A Robin wall in a linear-plus-cubic potential

(a) A particle on x > 0, with ψ′(0) = −2ψ(0), has H = −d²/dx² + V with V = x³/2 + 4x (ħ²/2m = 1). Enclose its lowest energy E₀.
(b) As in (a), with V = 2x³ + 4x.

Bounds are rounded outwards (lower ones down, upper ones up). Gaps and percentages come from the rounded numbers as printed.

(a) The energy is ∫(ψ′² + Vψ²) − 2ψ(0)². Completing the square with any W gives ∫((ψ′ + Wψ)² + Uψ²), with U = V + W′ − W², plus a boundary term. The boundary term is (W(0) − 2)ψ(0)², so W(0) = 2 gives E₀ ≥ inf U.

For W = 2, U = x³/2 + 4x − 4, and
  U + 4 = x³/2 + 4x ≥ 0
so E₀ ≥ −4.

With W = 2 + ax, inf U is largest near a = 0.913. For W = 2 + 91x/100, U = x³/2 + 4x + 91/100 − (8281x²/10000 + 91x/25 + 4), and
  U + 309/100 = x³/2 − 8281x²/10000 + 9x/25 = (1/2)x(x − 5/6)² + 157x²/30000 + 23x/1800 ≥ 0
so E₀ ≥ −309/100 = −3.09.

Upper bound. In this form of the energy a trial state needs no condition at 0. Take ψ = (1 + 5x/4)φ with φ = e^(−13x/4), so that ψ′/φ = −65x/16 − 2. Averaging over the normalized φ², ⟨xⁿ⁺¹⟩/⟨xⁿ⟩ = 2(n + 1)/13, so ⟨x⟩ = 2/13, ⟨x²⟩ = 8/169, ⟨x³⟩ = 48/2197, ⟨x⁴⟩ = 384/28561 and ⟨x⁵⟩ = 3840/371293. Then
  norm = ⟨25x²/16 + 5x/2 + 1⟩ = 25/338 + 5/13 + 1 = 493/338
  kinetic = ⟨4225x²/256 + 65x/4 + 4⟩ = 25/32 + 5/2 + 4 = 233/32
  potential = ⟨25x⁵/32 + 5x⁴/4 + 27x³/4 + 10x² + 4x⟩ = 3000/371293 + 480/28561 + 324/2197 + 80/169 + 8/13 = 468244/371293
Also ψ(0)²/∫φ² = 13/2, so E₀ ≤ (233/32 + 468244/371293 − 13)/(493/338) < −3.056.

So −3.090 ≤ E₀ ≤ −3.056, a gap of 3.6% of the height above the sum of min V and the bare contact level (0.940). Numerically (uncertified) E₀ ≈ −3.0597. On the same scale the lower bounds −4.000 and −3.090 miss it by 100% and 3.2%, and the upper by 0.39%.

(b) The boundary term is (W(0) − 2)ψ(0)², so W(0) = 2 gives E₀ ≥ inf U.

For W = 2, U = 2x³ + 4x − 4, and
  U + 4 = 2x³ + 4x ≥ 0
so E₀ ≥ −4.

With W = 2 + ax, inf U is largest near a = 0.972. For W = 2 + 39x/40, U = 2x³ + 4x + 39/40 − (1521x²/1600 + 39x/10 + 4), and
  U + 303/100 = 2x³ − 1521x²/1600 + x/10 + 1/200 = 2x(x − 1/4)² + (1/32)(x − 2/5)² + 29x²/1600 ≥ 0
so E₀ ≥ −303/100 = −3.03.

Upper bound. Take ψ = (1 + 4x/3)φ with φ = e^(−10x/3), so that ψ′/φ = −40x/9 − 2. Averaging over the normalized φ², ⟨xⁿ⁺¹⟩/⟨xⁿ⟩ = 3(n + 1)/20, so ⟨x⟩ = 3/20, ⟨x²⟩ = 9/200, ⟨x³⟩ = 81/4000, ⟨x⁴⟩ = 243/20000 and ⟨x⁵⟩ = 729/80000. Then
  norm = ⟨16x²/9 + 8x/3 + 1⟩ = 2/25 + 2/5 + 1 = 37/25
  kinetic = ⟨1600x²/81 + 160x/9 + 4⟩ = 8/9 + 8/3 + 4 = 68/9
  potential = ⟨32x⁵/9 + 16x⁴/3 + 82x³/9 + 32x²/3 + 4x⟩ = 81/2500 + 81/1250 + 369/2000 + 12/25 + 3/5 = 13617/10000
Also ψ(0)²/∫φ² = 20/3, so E₀ ≤ (68/9 + 13617/10000 − 40/3)/(37/25) < −2.983.

So −3.030 ≤ E₀ ≤ −2.983, a gap of 4.7% of the height above the sum of min V and the bare contact level (1.01). Numerically (uncertified) E₀ ≈ −2.9929. On the same scale the lower bounds −4.000 and −3.030 miss it by 100% and 3.7%, and the upper by 0.98%.